30 bosons on Haldane's sphere at 2l = 8 with Coulomb repulsion

N = 30 bosons share the 9 orbitals of one Landau level on a sphere, a finite shell with l = 4. That is the value 2l = (1/3) N − 2 of the Read–Rezayi ν = 3 state. With n_m the number of pairs of angular momentum 2l − m (m even), and Haldane's pseudopotentials V_m as coefficients,
H = 0.9872 n₀ + 0.3937 n₂ + 0.308 n₄ + 0.2757 n₆ + 0.2647 n₈.
These are the rounded values for 1/r (in units of e²/εℓ) in the n = 0 Landau level, with r the chord in magnetic lengths ℓ and radius √4. There is no neutralizing background. Bound the ground-state energy E.

Bounds are rounded outwards (lower ones down, upper ones up), and the certificate's constant down. Gaps come from the printed numbers.

The 5 numbers n_m ≥ 0 sum to 435. Spread evenly over the pair states they give 254.39, the mean energy of all 4.9×10⁷ states. The occupations 7 0 0 0 16 0 0 0 7 of the L_z orbitals give E ≤ 218.85. An unrestricted condensate (90 ms) gives E ≤ 221.89. The best vector in 684,572 occupation states (96 s) gives E ≤ 212.95. Gaps to the best upper bound are given as shares of the 41.44 gained below that mean.

Minimizing ⟨H⟩ over mean n_m, under conditions that every state obeys, bounds E from below. The rank-k density multipole has the square G_k = 30 + 2 Σ R_k(m) n_m ≥ 0, where the 6j symbol in R_k(m) = 9(−1)^m{4 4 8−m; 4 4 k} makes it a polynomial in x = (8 − m)(9 − m)/40 − 1: R₁ = x, R₂ = (120 x² + 3 x − 40)/77.
With G₁ alone, the minimum 165.53 has n₂ ≈ 368.18 and n₄ = 735/11, where R₁ ≈ 0.050, −0.500 and G₁ = 0. Dually, with rounded multipliers, every V_m ≥ 0.3859 + 0.1558 R₁, and Σ R_k n_m ≥ −15, so E ≥ 435·0.3859 − 15·0.1558 ≥ 165.52.
With G₁ and G₂ alone, the minimum 203.78 has n₀ = 665/9, n₂ = 820/3 and n₈ = 790/9, where R₂ ≈ 0.509, −0.514, 1.000 and G₁ = G₂ = 0. Dually, again with rounded multipliers, every V_m ≥ 0.4927 + 0.4664 R₁ + 0.2383 R₂, so E ≥ 435·0.4927 − 15·0.7047 ≥ 203.75.
With G₁, …, G₃ alone, the minimum 210.70 has n₀ ≈ 90.31, n₂ ≈ 215.45, n₄ ≈ 33.78 and n₆ ≈ 95.45, where R₃ ≈ 0.255, −0.155, 0.474, −0.217 and G₁ = G₂ = G₃ = 0.
Each row gives the bound, and the multipole that its minimum violates most, both from unrounded n_m.
conditions | E ≥ | gap | worst multipole | time
G_k, k ≤ 1 | 165.53 | 114% | G₂ = −368 | <1 ms
G_k, k ≤ 2 | 203.78 | 22% | G₃ = −192 | <1 ms
G_k, k ≤ 3 | 210.70 | 5.4% | all ≥ 0 | <1 ms
Onsager's choice, subtracting the potential's own multipole expansion, gives 204.76 (gap 20%).

A rounded certificate for the full linear program subtracts
0.208 G₁ + 0.12 G₂ + 0.044 G₃
from H, leaving the constant −11.16000 and pair energies ≥ 0.50977. So E ≥ 435·0.50977 − 11.16000 ≥ 210.58. The best trial state's excess of 2.37 over that sits, by unrounded values, in G₃ (52%), G₂ (36%) and n₈ (8%), with the other 4% in smaller terms. The unrounded certificate, which isn't printed, proves the stronger 210.70.

In all, 210.70 ≤ E ≤ 212.95, with the lower bound from the unrounded certificate.

The mean n_m at each optimum, and the structure factor from all the unrounded n_m (uncertified):
m | x | spread evenly | linear program | best trial
0 | 0.80 | 164.33 | 90.31 | 95.48
2 | 0.05 | 125.67 | 215.45 | 196.11
4 | −0.50 | 87.00 | 33.78 | 63.33
6 | −0.85 | 48.33 | 95.45 | 70.32
8 | −1.00 | 9.67 | 0 | 9.76
G_k/30 for k = 1, …, 8, linear program: 0, 0, 0, 5.29, 9.31, 1.59, 4.27, 4.54.
Best trial: 0.00, 0.23, 0.93, 5.30, 6.83, 3.55, 3.90, 4.52.

Adding ⟨H⟩ ≤ 212.95 and extremizing each quantity proves that every ground state has 90.31 ≤ ⟨n₀⟩ ≤ 96.11, 183.31 ≤ ⟨n₂⟩ ≤ 216.74, 33.51 ≤ ⟨G₅⟩ ≤ 280.13 and G₁ ≤ 10.9. As L(L + 1) = 20 G₁, its angular momentum is L ≤ 14, out of a possible 120.